An image state outside a dielectric in a pressing field and a parallel magnetic field

The image charge is 0.5, and its plane lies β = 1 behind the wall, so v = 0.125/(z + 1). In atomic units H = −½ d²/dz² + V on the continuum z > 0, with a hard wall at 0 and V = −v + 0.001z + 0.00005z², for B = 0.01 and an orbit centred on the wall. Enclose E, the third level.

Bounds are rounded outwards (lower ones down, upper ones up), and coefficients so as to lower each tangent and raise the parabola. Gaps and percentages come from the printed numbers.

Near 0, v ≈ 0.125 − 0.125z, and far out v ≈ 0.125/z − 0.125/z². Since V ≥ −0.125/z, the Coulomb level with two nodes, n = 3, gives E ≥ −0.125²/(2·3²) = −1/1152. V is convex in 1/z, so it lies above its tangent at z = 14, 0.05684 − 0.5793/z. Hence E ≥ 0.05684 − 0.5793²/(2·3²) ≥ 0.03819. V is concave in z², so it lies below the parabola 0.00211 + 0.00007996z² that touches at z = 21. Its frequency is ω = √0.00015992, so E ≤ 0.00211 + 5.5ω ≤ 0.07167.

Some values, each from the unrounded v:
z | z·v | V | tangent | parabola
0.6 | 0.0469 | −0.0775 | −0.909 | 0.00214
2 | 0.0833 | −0.0395 | −0.233 | 0.00243
5 | 0.104 | −0.0146 | −0.0590 | 0.00411
9 | 0.113 | 5.50e-4 | −0.00753 | 0.00859
10 | 0.114 | 0.00364 | −0.00109 | 0.0101
20 | 0.119 | 0.0340 | 0.0279 | 0.0341
30 | 0.121 | 0.0710 | 0.0375 | 0.0741
50 | 0.123 | 0.173 | 0.0453 | 0.202
90 | 0.124 | 0.494 | 0.0504 | 0.650

Temple's E ≥ ⟨H⟩ − variance/(ρ − ⟨H⟩) needs a floor ρ under all but three levels. The tangent at z = 17, with n = 4, gives 0.0769 − 0.8918²/(2·4²) ≥ 0.052, which is below E. Counting nodes in a staircase below V gives ρ = 0.0891.

Lehmann's and Ritz's bounds from z (1 + αz)exp(−αz), with a geometric sequence of α chosen afresh in each row. The moments (uncertified) are Ritz's, and the variance is that of the mixture with the highest Temple bound. Gaps are relative to the last ⟨v⟩.
functions | first α | ratio | ⟨z⟩ | ⟨v⟩ | variance | lower | upper | gap/⟨v⟩ | seconds, given the α
3 | 0.2 | 1.2 | 18.5 | 0.0135 | 3.9e-4 | 0.041 | 0.076 | 3.6 | 0.02
4 | 0.2 | 1.3 | 21.2 | 0.00945 | 2.9e-4 | 0.055 | 0.071 | 1.7 | 0.03
5 | 0.2 | 1.3 | 21.1 | 0.00951 | 2.3e-4 | 0.058 | 0.071 | 1.4 | 0.03
7 | 0.2 | 1.2 | 19.3 | 0.00958 | 3.5e-5 | 0.0649 | 0.0662 | 0.14 | 0.04
10 | 0.2 | 1.2 | 18.8 | 0.00966 | 1.1e-5 | 0.06549 | 0.06580 | 0.032 | 0.05
14 | 0.1 | 1.2 | 18.9 | 0.00961 | 1.0e-6 | 0.065727 | 0.065749 | 0.0023 | 0.07
19 | 0.09 | 1.2 | 18.9 | 0.00961 | 7.3e-8 | 0.0657437 | 0.0657463 | 2.7e-4 | 0.09

So 0.0657437 ≤ E ≤ 0.0657463. Half of the variance comes from z < 30 with three functions, and from z < 33 with 19. Relative to ⟨v⟩, the earlier lower bounds fall short of the best upper one by 693% (Coulomb) and 287% (tangent).

Some low levels:
level | tangent | parabola | lower | upper
1 | 0.00374 | 0.01446 | 0.0098830 | 0.0098836
2 | 0.02315 | 0.04538 | 0.0397953 | 0.0397966
3 | 0.03819 | 0.07167 | 0.0657437 | 0.0657463
No close enclosure was found for one more case.